The ground-state spin of Mn₁₂ as a closed ladder of 6 rungs with crossed diagonals

All 12 sites are Mn³⁺ (s = 2). H = Σ J Sᵢ·Sⱼ over 30 bonds (model values, cm⁻¹):
J = 20 on 1–2, 1–6, 2–3, 3–4, 4–5, 5–6, 7–8, 7–12, 8–9, 9–10, 10–11, 11–12
J = 6 on 1–7, 2–8, 3–9, 4–10, 5–11, 6–12
J = 4 on 1–8, 1–12, 2–7, 2–9, 3–8, 3–10, 4–9, 4–11, 5–10, 5–12, 6–7, 6–11
Without diagonalizing, which total spin from 0 to 24 has the least energy E(S)? M is the total Sᶻ.

Bounds are rounded outwards (lower ones down, upper ones up). Differences and the percentage come from the printed bounds.

Lieb–Mattis fails on the loop 1–2–7–1, with its 3 antiferromagnetic bonds. A best collinear state turns 2, 4, 6, 8, 10, 12 down and frustrates 1–7, 2–8, 3–9, 4–10, 5–11, 6–12, for an energy −1296 + 2×144 = −1008 and |M| = 0.

S(A) sums the spins on the sites A, and a ⊗ b → c gives the sizes of two spins and of their sum. In a coupled state Sᵢ acts as gᵢS(A) (projection theorem), with g = 1 at first. Joining A to B adds the energy K times the product S(A)·S(B), where K = Σ J gᵢgⱼ over the bonds between them:
  Align S(1,3) to 4: g = 1/2.
  Align S(4,6) to 4: g = 1/2.
  Align S(8,12) to 4: g = 1/2.
  Align S(9,11) to 4: g = 1/2.
  S(1,3) with S₂, 4 ⊗ 2 → 2: product (6 − 20 − 6)/2 = −10, K = 2×20×(1/2) = 20, energy −200; g scales by (20 − 10)/6 = 5/3 and −2/3.
  S(1,2,3) with S₅, 2 ⊗ 2 → 4: product (20 − 6 − 6)/2 = 4, K = 0, energy 0; g scales by 1/2 and 1/2.
  S(1,2,3,5) with S(4,6), 4 ⊗ 4 → 0: product (0 − 20 − 20)/2 = −20, K = 2×20×(5/12)×(1/2) + 2×20×(1/2)×(1/2) = 55/3, energy −1100/3.
  S(9,11) with S₁₀, 4 ⊗ 2 → 2: product (6 − 20 − 6)/2 = −10, K = 2×20×(1/2) = 20, energy −200; g scales by (20 − 10)/6 = 5/3 and −2/3.
  S₇ with S(8,12), 2 ⊗ 4 → 2: product (6 − 6 − 20)/2 = −10, K = 2×20×(1/2) = 20, energy −200; g scales by (6 − 10)/6 = −2/3 and 5/3.
  S(7,8,12) with S(9,10,11), 2 ⊗ 2 → 0: product (0 − 6 − 6)/2 = −6, K = 2×20×(5/6)×(5/6) = 250/9, energy −500/3.
So min E ≤ −3×200 − 1100/3 − 500/3 = −3400/3, with S = 0. A matrix-product state certifies E(0) ≤ −1191. Any sector with a lower bound above that is out.

Split H − 88M into solvable pieces and their symmetry images, whose minima add up to a lower bound. M′ is a piece's own M:
  16 S₁·S₂ − 32M′ is least at 2 ⊗ 2 → 1: 16×(−5) − 32×1 = −112 [12 images]
  −2 S₁·S₇ is least at 2 ⊗ 2 → 4: 2×(−4) = −8; likewise S₂·S₈, S₃·S₉, S₄·S₁₀, S₅·S₁₁ and S₆·S₁₂
  2 S(1,2,7,8)² − 12M′ is least at spin 2: 2×6 − 12×2 = −12 [6 images]
Bonds in several pieces get their full J: 16 + 4 = 20 on 1–2; 2×4 − 2 = 6 on 1–7 (and bonds equivalent by symmetry). The pieces' fields total 2×32 + 2×12 = 88 on every site. Subtract the squares' s(s+1) terms, 288. The sum is −12×112 − 6×8 − 6×12 − 288 = −1752, so at M = S, E(S) ≥ −1752 + 88S. That reaches −1191 at S ≈ 6.38, and excludes S ≥ 7.

A moment bound minimizes ⟨H⟩ requiring only ⟨O†O⟩ ≥ 0 for spin polynomials O of a given degree (at degree 3, scalars and vectors on connected sites), and that S² acts as S(S+1) in the moments used. Optimality adds two facts about a sector's lowest state: ⟨[H, Sᵢ·Sⱼ×Sₖ]⟩ = 0, and ⟨[O, [H, O]]⟩ ≥ 0 for O = Σ c Sᵢ·Sⱼ. Certified bounds on E(S) (costs are for S = 0), with a dash where one wasn't run:
S | multiplets | degree 1 (7 moments, <0.1 s) ≥ | degree 2 (135, 0.1 s) ≥ | + optimality (135, 0.2 s) ≥ | + degree 3 (1261, 6 s) ≥ | trial ≤
0 | 383,251 | −1512.1 | −1195.4 | −1194.4 | −1191.5 | −1191.0
1 | 1,106,886 | −1504.1 | −1187.1 | −1185.9 | −1182.9 | −1181.9
2 | 1,709,566 | −1488.1 | −1170.1 | – | – | –
3 | 2,134,286 | −1464.1 | −1144.6 | – | – | –
4 | 2,353,626 | −1432.1 | −1110.7 | – | – | –
5 | 2,371,666 | −1392.1 | −1068.4 | – | – | –
6 | 2,219,426 | −1344.1 | −1017.7 | – | – | –
The spins not listed are already excluded.

Degree 1 removes none; degree 2 removes S = 1 to 6. E(0) is enclosed to 0.5 cm⁻¹ (0.042% of 1191). So the ground state has S = 0, as the collinear state suggests. The lowest level of another spin lies between −1182.9 + 1191 = 8.1 and −1181.9 + 1191.5 = 9.6 cm⁻¹ higher.

Uncertified, symmetrized ⟨Sᵢ·Sⱼ⟩ at S = 0 in the last relaxation (trial state in brackets), for one bond of each symmetry class: −4.81 (−4.80) on 1–2, 2.94 (2.94) on 1–7, −2.99 (−3.00) on 1–8.